Combining N-representability conditions on a budget: the valence electrons of GaN⁺ at 3.35 Å

GaN⁺, with its nuclei 3.35 Å apart along z. We keep 7 electrons in 8 localized ROHF/def2-SVP orbitals of the quartet, and freeze the other 30. Filled in the mean field: 1 = s(N), 2 = s(Ga). Half filled: 3 = pz(N), 4 = px(N), 5 = py(N). Empty: 6 = px(Ga), 7 = py(Ga), 8 = pz(Ga).

H = Σ h_pq E_pq + ½ Σ (pq|rs)(E_pq E_rs − δ_qr E_ps), where E_pq = a_p†a_q + b_p†b_q, and a and b annihilate up and down electrons. Our bounds are for this finite model, defined by these rounded integrals, with h_pq = h_qp, (pq|rs) = (qp|rs) = (rs|pq) and all others zero. Repulsion integrals under 3 were replaced by their mean field. All energies are in millihartree.
h11 = −3872, h22 = −1911, h33 = −3431, h44 = −3437, h55 = −3437, h66 = −1527, h77 = −1527, h88 = −1650, h12 = −17, h13 = 12, h18 = 110, h23 = 71, h28 = −164, h38 = −171, h46 = 48, h57 = 48
(11|11) = 676, (11|22) = 160, (11|33) = 658, (11|44) = 666, (11|55) = 666, (11|66) = 151, (11|77) = 151, (11|88) = 182, (22|22) = 388, (22|33) = 161, (22|44) = 156, (22|55) = 156, (22|66) = 330, (22|77) = 330, (22|88) = 331, (33|33) = 698, (33|44) = 632, (33|55) = 632, (33|66) = 152, (33|77) = 152, (33|88) = 183, (44|44) = 710, (44|55) = 638, (44|66) = 149, (44|77) = 148, (44|88) = 176, (55|55) = 710, (55|66) = 148, (55|77) = 149, (55|88) = 176, (66|66) = 317, (66|77) = 281, (66|88) = 281, (77|77) = 317, (77|88) = 281, (88|88) = 317
(13|13) = 134, (14|14) = 136, (15|15) = 136, (18|18) = 5, (26|26) = 69, (27|27) = 69, (28|28) = 69, (34|34) = 36, (35|35) = 36, (38|38) = 10, (45|45) = 36, (67|67) = 18, (68|68) = 18, (78|78) = 18
(11|12) = 3, (11|13) = −8, (11|18) = −34, (11|23) = −17, (11|28) = 34, (11|38) = 55, (11|46) = −15, (11|57) = −15, (22|13) = −20, (22|18) = 4, (22|23) = 9, (22|38) = −15, (22|46) = 3, (22|57) = 3, (33|13) = 20, (33|18) = −28, (33|23) = −18, (33|28) = 34, (33|38) = 59, (33|46) = −14, (33|57) = −14, (44|13) = 8, (44|18) = −32, (44|23) = −16, (44|28) = 32, (44|38) = 53, (44|46) = −17, (44|57) = −15, (55|13) = 8, (55|18) = −32, (55|23) = −16, (55|28) = 32, (55|38) = 53, (55|46) = −15, (55|57) = −17, (66|13) = −17, (66|18) = 3, (66|23) = 7, (66|38) = −12, (66|46) = 3, (77|13) = −17, (77|18) = 3, (77|23) = 7, (77|38) = −12, (77|57) = 3, (88|13) = −24, (88|23) = 4, (88|38) = −13
(12|13) = −4, (13|18) = 15, (13|28) = −8, (14|16) = −4, (14|26) = 4, (14|34) = 7, (14|48) = −8, (14|68) = 3, (15|17) = −4, (15|27) = 4, (15|35) = 7, (15|58) = −8, (15|78) = 3, (18|38) = −5, (23|28) = −7, (26|36) = 3, (27|37) = 3, (34|48) = 4, (35|58) = 4

What is the best lower bound on the energy E of the lowest quartet that we can find, if the conditions that we add to P, Q and G may cost 1500 in all? The variational 2-RDM (two-electron reduced density matrix) lower bound, or bootstrap, is a semidefinite program. Its unknowns are the one- and two-body moments (expectation values), and it minimizes ⟨H⟩ under conditions that the true state meets. The moments that it finds, the minimizer, need not be those of any state. They can be taken real, and averaged over spin rotations and the changes of orbitals' signs that leave H unchanged. For an open shell, averaging over rotations makes the program smaller but the bound weaker. We start with the sum rules ⟨N⟩ = 7, ⟨E_pq N⟩ = 7⟨E_pq⟩ and ⟨S²⟩ = 15/4, and with ⟨O†O⟩ ≥ 0 for every O that removes two electrons (the P condition), adds two (Q) or moves one (G).

For orbital 1, say, n1 = E11, m1 = 2 − n1, q1 = n1 − 1, S1 is its spin, and z1, s1 and d1 project on zero, single and double occupation. A configuration lists the number of electrons in each orbital. The upper bound comes from a trial state, here the lowest quartet eigenvector, at −13875.095. Its main configurations, with their weights rounded down, are 22111000 96.8%, 20111200 1.0%, 20111020 1.0%, 20111002 0.96%, 12111001 0.04%, 20211001 0.02%. Numbers are computed in floating point unless they are called proved. Proved bounds are rounded outwards. Unproved energies and gains can be off by 1 in their last digit, as we round them so that they add up. Working uses the printed numbers, an expectation value given without working uses the unrounded moments, and a 0 may be a small number rounded.

P, Q and G give −13877.602, which leaves a gap of 2.507. We show a few of the moments, rounded, in units of 10⁻⁴. We mostly pick ones that differ a lot from the trial state's, or that a test below depends on.
moment | meaning | trial state | minimizer
d8 | pz(Ga) doubly occupied | 97 | 122
z2 | s(Ga) empty | 305 | 339
m2n6 | holes in s(Ga) times electrons in px(Ga) | 416 | 492
m2n8 | holes in s(Ga) times electrons in pz(Ga) | 392 | 511
S2·S4 | spin correlation of s(Ga) and px(N) | 0 | 67
S3·S8 | spin correlation of pz(N) and pz(Ga) | 0 | −115
E83 | an electron from pz(N) to pz(Ga) | −1 | −128
Against the trial state, the minimizer changes the terms of H that move no electrons by +5.58. Among the others, it saves most on moving an electron from pz(N) to pz(Ga) (−1.24), then a pair from s(Ga) to pz(Ga) (−1.20), then an electron from s(N) to pz(Ga) (−1.09).

Erdahl's T1 condition is ⟨O†O + OO†⟩ ≥ 0 for any sum O of products of three annihilators. The three-body terms cancel. T2 is like T1, but for products of a creator followed by two annihilators. The negative eigenvalues of the whole T1 matrix, over spin orbitals, add up to −1093 in those units, with most weight on products of the orbitals 338 (6%), 138 (5%), 446 (5%) and 557 (5%). Those of T2 add up to −8745, led by 8†38 (4%), 2†24 (2%), 2†25 (2%) and 6†38 (2%).

To find the numbered tests, we scan thousands of simple inequalities at the minimizer, and pick a few that it breaks, favouring short ones with a large estimated gain.

(1) An odd number of electrons in pz(N) leaves a net spin. With Y = q3 and T = S3 + 2 S8, Y + 2Tz is odd, so its square is at least 1, and averaging over rotations gives 3Y² + 4T² ≥ 3.
⟨Y²⟩ = ⟨1 − s3⟩ = 10000 − 9955 = 45
⟨T²⟩ = ⟨¾ s3 + 3 s8 + 4 S3·S8⟩ = ¾(9955) + 3(20) + 4(−115) ≈ 7066
⟨3Y² + 4T² − 3⟩ = 3(45) + 4(7066) − 30000 = −1601, which is impossible. The trial state gives 119.

(2) X = n6 + n7 + n8 − m2, the electrons in s(Ga), px(Ga), py(Ga) and pz(Ga) less 2, takes integer values, so X² ≥ X.
⟨X⟩ = ⟨n6 + n7 + n8 − m2⟩ = 253 + 253 + 264 − 680 = 90
⟨X²⟩ = ⟨m2 + n6 + n7 + n8 + 2 z2 + 2 d6 + 2 d7 + 2 d8 − 2 m2n6 − 2 m2n7 − 2 m2n8 + 2 n6n7 + 2 n6n8 + 2 n7n8⟩ = 680 + 253 + 253 + 264 + 2(339) + 2(122) + 2(122) + 2(122) − 2(492) − 2(492) − 2(511) + 2(8) + 2(42) + 2(42) = 54
⟨½X(X − 1)⟩ = ½(54) − ½(90) = −18, which is impossible. The trial state gives 2.4.

(3) The spin of px(N) can couple to s(Ga) only while that holds one electron, and S2·S4 is −¾ in a singlet and ¼ in a triplet. So S2·S4 ≤ ¼ s2.
⟨¼ s2 − S2·S4⟩ = ¼(2) − 67 = −66.5, which is impossible. The trial state gives 0.7.

(4) W = 3 S3·S8 + S5·S8 vanishes unless pz(Ga) has an unpaired electron. If only orbital 3 has one too, W ≥ −9/4, and if only 5 has, W ≥ −¾. If both have, W is 1 in the quartet and −1 ± ½√7 in the doublets. So, rounding down, W ≥ −(19/8) s8.
⟨(19/8) s8 + 3 S3·S8 + S5·S8⟩ = (19/8)(20) + 3(−115) + (−22) = −319.5, which is impossible. The trial state gives 22.2.

Three sets in braces give the orbitals for each of O's three factors. Doublet or quartet limits O to that spin. We can ask that a few orbitals have a positive reduced density matrix, with only the electron numbers and spins that the other orbitals can complete. Its higher moments are new unknowns, shared with any other condition on those orbitals.
A condition's cost is its number of Lagrange multipliers: one for an equation or inequality, and r(r + 1)/2 for each spin block with r rows, which makes 6304 for P, Q and G. Its least eigenvalue is that of its matrix at the current minimizer, in the moments' units, with a row for each distinct product of operators. Its gain is the rise in the bound when we add it and solve again. A density matrix has a row for each allowed state. Higher moments are chosen to make the least eigenvalue as large as possible, even where kept conditions share them.
These are the candidates, each tried on its own. Some come from the tests. The others are of types drawn at random, with any orbitals picked from many choices for a large estimated gain, at this minimizer or at the one with another candidate added.
condition | cost | least eigenvalue | gain
(a) (1) alone | 1 | – | 0.059
(b) density matrices of {2,5,7}, {4,6,7} and {5,6,7} | 312 | −8.4 | 0.086
(c) (4) for every choice of orbitals | 336 | – | 0.068
(d) doublet T2 on {6,7,8}†{3}{3,4,5,7,8} | 378 | −36 | 0.091
(e) density matrices of {1,4,8}, {1,5,8}, {2,3,8} and {3,7,8} | 416 | −5.1 | 0.459
(f) quartet T2 on {1,2,3,8}†{1,3,7,8}{2,3,7,8} | 820 | −70 | 0.270
(g) T1 on {3,5}{1,2,3,7}{1,3,5,8} | 885 | −41 | 0.243
(h) T1 on {5}{1,3,4,7}{1,2,4,5,6,8} | 973 | −45 | 0.213

Do the gains add? We try some pairs.
conditions | cost | sum of their gains | gain together
(a) and (b) | 313 | 0.145 | 0.124
(a) and (c) | 337 | 0.127 | 0.068
(b) and (c) | 648 | 0.154 | 0.125
(b) and (f) | 1132 | 0.356 | 0.337
(b) and (h) | 1285 | 0.299 | 0.283
(c) and (d) | 714 | 0.159 | 0.127
(d) and (f) | 1198 | 0.361 | 0.322
(d) and (g) | 1263 | 0.334 | 0.283
(e) and (f) | 1236 | 0.729 | 0.526
(e) and (g) | 1301 | 0.702 | 0.593
(e) and (h) | 1389 | 0.672 | 0.640
(g) and (h) | 1858 | 0.456 | 0.326
Of these pairs, (e) and (f) overlap most, by 0.203. No pair gains much more than its parts.

These are all the combinations that fit the budget and leave no room for another candidate.
conditions | cost | sum of their gains | gain together
(a), (b), (c), (d) and (e) | 1443 | 0.763 | 0.590
(a), (b), (c) and (f) | 1469 | 0.483 | 0.337
(a), (b) and (g) | 1198 | 0.388 | 0.327
(a), (b) and (h) | 1286 | 0.358 | 0.304
(a), (c) and (g) | 1222 | 0.370 | 0.290
(a), (c) and (h) | 1310 | 0.340 | 0.267
(a), (d) and (f) | 1199 | 0.420 | 0.322
(a), (d) and (g) | 1264 | 0.393 | 0.306
(a), (d) and (h) | 1352 | 0.363 | 0.270
(a), (e) and (f) | 1237 | 0.788 | 0.526
(a), (e) and (g) | 1302 | 0.761 | 0.593
(a), (e) and (h) | 1390 | 0.731 | 0.640
We keep (a), (e) and (h). Adding up the separate gains would have chosen (a), (e) and (f), and lost 0.114.

The gap is now 1.867. What is still wrong with the minimizer?
moment | meaning | trial state | minimizer
m1q4 | holes in s(N) times excess electrons in px(N) | 1 | 14
m2n8 | holes in s(Ga) times electrons in pz(Ga) | 392 | 478
S2·S4 | spin correlation of s(Ga) and px(N) | 0 | 59
S2·S5 | spin correlation of s(Ga) and py(N) | 0 | 48
E82² | a pair from s(Ga) to pz(Ga) | −1932 | −2068
Against the trial state, the minimizer changes the terms of H that move no electrons by +3.68. Among the others, it saves most on moving a pair from s(Ga) to pz(Ga) (−0.94), then a pair from s(Ga) to px(Ga) (−0.87), then a pair from s(Ga) to py(Ga) (−0.85).

The negative eigenvalues of T1 add up to −711, led by 446 (9%), 334 (5%), 228 (5%) and 346 (5%). Those of T2 add up to −5923, led by 2†24 (3%), 6†46 (3%), 2†25 (3%) and 6†36 (2%).

(5) An odd number of electrons in s(Ga), px(Ga), py(Ga) and pz(Ga) leaves a net spin. With Y = m2 − n6 − n7 − n8 + 1 and T = S2 + S6 + S7 + S8, Y + 2Tz is odd, so 3Y² + 4T² ≥ 3.
⟨Y²⟩ = ⟨1 + 3 m2 − n6 − n7 − n8 + 2 z2 + 2 d6 + 2 d7 + 2 d8 − 2 m2n6 − 2 m2n7 − 2 m2n8 + 2 n6n7 + 2 n6n8 + 2 n7n8⟩ = 10000 + 3(666) − 246 − 244 − 245 + 2(332) + 2(120) + 2(119) + 2(116) − 2(485) − 2(480) − 2(478) + 2(9) + 2(33) + 2(29) = 9893
⟨T²⟩ = ⟨¾ s2 + ¾ s6 + ¾ s7 + ¾ s8 + 2 S2·S6 + 2 S2·S7 + 2 S2·S8 + 2 S6·S7 + 2 S6·S8 + 2 S7·S8⟩ = ¾(2) + ¾(6) + ¾(6) + ¾(14) + 2(0) + 2(0) + 2(−1) + 2(0) + 2(1) + 2(1) = 23
⟨3Y² + 4T² − 3⟩ = 3(9893) + 4(23) − 30000 = −229, which is impossible. The trial state gives 25.9.

(6) X = m1 − q4 − q5, or 4 less the electrons in s(N), px(N) and py(N), takes integer values, so X² ≥ X.
⟨X⟩ = ⟨m1 − q4 − q5⟩ = 31 − (−19) − (−13) = 63
⟨X²⟩ = ⟨2 + m1 + 2 z1 − s4 − s5 − 2 m1q4 − 2 m1q5 + 2 q4q5⟩ = 20000 + 31 + 2(8) − 9967 − 9975 − 2(14) − 2(11) + 2(−13) = 29
⟨½X(X − 1)⟩ = ½(29) − ½(63) = −17, which is impossible. The trial state gives 1.4.

T2′ extends T2 by letting each of its two squares add its own single annihilators, on any of the same orbitals, to O.
Leaving out each addition in turn would lose 0.000, 0.380 and 0.181. So (1) could now be dropped. For comparison, P, Q and G would leave 1.413 with all of T1 at a cost of 15792, or 0.077 with all of T2′ at a cost of 164856.

For the member of the multiplet with Sz = S, which S₊ annihilates, instead of the average over rotations, P, Q and G alone would cost 18200 and leave an energy gap of 0.385.

For the conditions that we kept, the Lagrange multipliers write H as a constant plus terms with nonnegative expectation values (a sum-of-squares certificate, too long to print). Rounding them and the trial state, checking in exact arithmetic and rounding the result outwards proves −13876.962 ≤ E ≤ −13875.094.
Evaluating the certificate in the trial state shows where the remaining gap is, rounded so as to add up: 0.099 in P, 0.587 in Q, 0.942 in G, 0.208 in the density matrices of {1,4,8}, {1,5,8}, {2,3,8} and {3,7,8} and 0.031 in T1 on {5}{1,3,4,7}{1,2,4,5,6,8}. The other condition has under 0.001.